Two proposed lower bounds for masses 3/2, 1 and ∞ and charges −1, −1/2 and 3/2

In the 3D continuum (ħ = 1), three particles with masses 3/2, 1 and ∞ and charges −1, −1/2 and 3/2 have
H = p₁²/3 + p₂²/2 + 1/(2r₁₂) − 3/(2r₁₃) − 3/(4r₂₃).
E is the bottom of the spectrum, with particle 3 fixed.
Test these claims.
(a) The exact ground state has ⟨1/r₁₂⟩ ≥ 1/(⟨r₁₃⟩ + ⟨r₂₃⟩), and 1s orbitals have ⟨r⟩ = 2/3 and 2, so E ≥ −63/32 + (1/2)/(2/3 + 2).
(b) 1/r₁₂ ≥ 1/(r₁₃ + r₂₃) ≥ (1/r₁₃ + 1/r₂₃)/4 lowers both attractions by 1/8, so E ≥ −(3/2)·(11/8)²/2 − (5/8)²/2.

Final and intermediate bounds are rounded outwards (lower ones down, upper ones up) unless marked otherwise, with their coefficients rounded in the safe direction. The gap comes from the printed bounds.

1. A trial state. Any state's mean energy bounds E from above. Put r₁₂ = x + y, r₁₃ = x + z, r₂₃ = y + z, with volume r₁₂r₁₃r₂₃ dx dy dz. For the weight exp(−αx − βy − γz), let Π = αβγ. In units of 1/Π³, the overlap (the integral of 1) is 2(α + β + γ)(αβ + αγ + βγ) − 4Π, and the integral of 1/r₁₂ is 2α²β² + (α + β + γ)Π. By parts, ψ = e^(−F) has ⟨p²⟩ = ⟨∇²F⟩/2. Take ψ = exp(−7r₁₃/2 − r₂₃/2).
ψ² has (α, β, γ) = (7, 1, 8), Π = 56 and overlap 2·16·71 − 4·56 = 2048. 1/r₁₂ gives 2·7² + 896 = 994, 1/r₁₃ gives 2·56² + 896 = 7168 and 1/r₂₃ gives 2·8² + 896 = 1024.
Then p₁² gives (7/2)·7168 = 25088 and p₂² gives (1/2)·1024 = 512. The kinetic energy is (1/3)·25088 + (1/2)·512 = 25856/3 and the net attraction is −(1/2)·994 + (3/2)·7168 + (3/4)·1024 = 11023.
Multiplying the exponents by λ gives ⟨H⟩ ≤ 4.20834λ² − 5.38232λ. At λ ≈ 0.6395, E ≤ −5.38232²/(4·4.20834) ≤ −1.7209.

2. A bound that holds. Without 1/(2r₁₂) the ground state is exp(−9r₁₃/4 − 3r₂₃/4), at −27/16 − 9/32 = −63/32, and the next level is 27/128 higher. The bare ground state has ⟨r₁₂⟩ = 3/(9/2) + 3/(3/2) − (3·(9/4)² + 7·(9/4)·(3/4) + 3·(3/4)²)/(2·3³) = 205/96, so by Cauchy–Schwarz 1/(2r₁₂) is at least (1/2)/(205/96) times its projector. That lifts this one state and leaves the next level where it is.
E ≥ −63/32 + min((1/2)/(205/96), 27/128) = −225/128 ≥ −1.7579.

3. The claims.
(a) comes to −1.7812 (rounded up). That's true, as E ≥ −1.7579, but the argument fails. Those radii belong to the bare orbitals, and nothing here bounds the exact state's.
(b) comes to −1.6133 (rounded down), and is false: the trial state lies at least 0.1076 below it. The second inequality is reversed: at the radii 4/9 and 8/3 its sides are 0.321 and 0.656.

Result: −1.7579 ≤ E ≤ −1.7209. The gap is 2.2% of the trial state's total binding, 1.7209.